Quenched free energy of a disordered Widom–Rowlinson chain

Two species share an infinite chain, one particle to a site, and unlike ones may not be neighbours. A step adds a site, with weight u or v for a particle of the first or second species, or w if it is empty. Steps are independently of type A with v = 4 or B with v = 1, with probabilities 4/5 and 1/5, and u = 1 and w = 1 throughout. Bound γ = lim ⟨ln Z⟩/N = −βf per step.

Bounds are rounded outwards (lower ones down, upper ones up), and the gaps between them come from the printed numbers.

The state is the last site: empty, first or second species. From the old state (row) to the new (column), the transfer matrices are A = [1 1 4; 1 1 0; 1 0 4] and B = [1 1 1; 1 1 0; 1 0 1].

By Jensen, averaging Z itself bounds γ from above: (4/5)A + (1/5)B = [5 5 17; 5 5 0; 5 0 17]/5 has the characteristic polynomial 5λ³ − 27λ² + 17λ + 17 and top eigenvalue 4.4690, so γ ≤ 1.4972. Multiplying each type's matrix by some c > 0 only adds ⟨ln c⟩ to γ, but can improve this annealed bound (Morita). Annealing shifts the types' frequencies to 0.904 and 0.096, and c = (3, 7) counters that. It gives [19 19 55; 19 19 0; 19 0 55]/5, with eigenvalue 15.1485, and subtracting (4/5) ln 3 + (1/5) ln 7 leaves γ ≤ 1.4499. Such weights on runs of 2, 3 and 4 steps give 1.449754, 1.4497370 and 1.4497355. From below, ln Z is convex in the entries' logarithms, so each entry may be replaced by its geometric mean: [1 1 3.0314; 1 1 0; 1 0 3.0314] has eigenvalue 4.1160, and γ ≥ 1.4148.

End the product of matrices with the column e = (3, 1, 3), which doesn't change γ. A step M after the k steps W multiplies Z by a weighted mean of the ratios of WMe's components to We's, whatever came earlier. So the mean logarithms of the least and greatest ratio bound γ.
k = 0: Ae = (16, 4, 15): 4 to 16/3; Be = (7, 4, 6): 2 to 4. So (4/5) ln 4 + (1/5) ln 2 ≤ γ ≤ (4/5) ln(16/3) + (1/5) ln 4, or 1.247 ≤ γ ≤ 1.617.
k = 1: AAe = (80, 20, 76): 5 to 76/15; ABe = (35, 11, 31): 31/15 to 11/4; BAe = (35, 20, 31): 5 to 31/6; BBe = (17, 11, 13): 13/6 to 11/4. So (4/5) ln 5 + (4/25) ln(31/15) + (1/25) ln(13/6) ≤ γ ≤ (16/25) ln(76/15) + (1/5) ln(11/4) + (4/25) ln(31/6), or 1.434 ≤ γ ≤ 1.504.
k = 2: AAAe = (404, 100, 384): 5 to 96/19; AABe = (170, 46, 159): 159/76 to 23/10; ABAe = (179, 55, 159): 5 to 159/31; ABBe = (80, 28, 69): 69/31 to 28/11; BAAe = (176, 100, 156): 5 to 156/31; BABe = (77, 46, 66): 66/31 to 23/10; BBAe = (86, 55, 66): 5 to 66/13; BBBe = (41, 28, 30): 30/13 to 28/11. So 1.438 ≤ γ ≤ 1.469.
k = 3: AAAAe = (2040, 504, 1940): 126/25 to 485/96; AAABe = (852, 216, 806): 403/192 to 54/25; AABAe = (870, 234, 815): 117/23 to 815/159; AABBe = (384, 108, 356): 356/159 to 54/23; ABAAe = (900, 276, 800): 276/55 to 800/159; ABABe = (387, 123, 341): 341/159 to 123/55; ABBAe = (405, 141, 350): 141/28 to 350/69; ABBBe = (189, 69, 161): 7/3 to 69/28; BAAAe = (888, 504, 788): 126/25 to 197/39; BAABe = (375, 216, 329): 329/156 to 54/25; BABAe = (393, 234, 338): 117/23 to 169/33; BABBe = (177, 108, 149): 149/66 to 54/23; BBAAe = (432, 276, 332): 276/55 to 166/33; BBABe = (189, 123, 143): 13/6 to 123/55; BBBAe = (207, 141, 152): 141/28 to 76/15; BBBBe = (99, 69, 71): 71/30 to 69/28. So 1.4466 ≤ γ ≤ 1.4562.

Gaps are relative to the plain annealed bound's excess over the last row's midpoint, 0.0475.
k | sequences | γ ≥ | γ ≤ | gap | time
3 | 16 | 1.4466 | 1.4562 | 20% | <0.01 s
4 | 32 | 1.4486 | 1.4520 | 7.2% | <0.01 s
5 | 64 | 1.4493 | 1.4505 | 2.5% | <0.01 s
6 | 128 | 1.44960 | 1.44999 | 0.82% | <0.01 s
7 | 256 | 1.44969 | 1.44983 | 0.29% | <0.01 s
8 | 512 | 1.449720 | 1.449765 | 0.095% | <0.01 s
10 | 2,048 | 1.4497335 | 1.4497387 | 0.011% | <0.01 s
12 | 8,192 | 1.44973506 | 1.44973566 | 0.0013% | 0.04 s

The periodic chain AABAA = [314 98 1112; 86 30 296; 293 89 1044] grows at 1.4463 per step, below γ. Long pure stretches, with eigenvalues 5.0514 and 1 + √2, give 1.4720, above γ.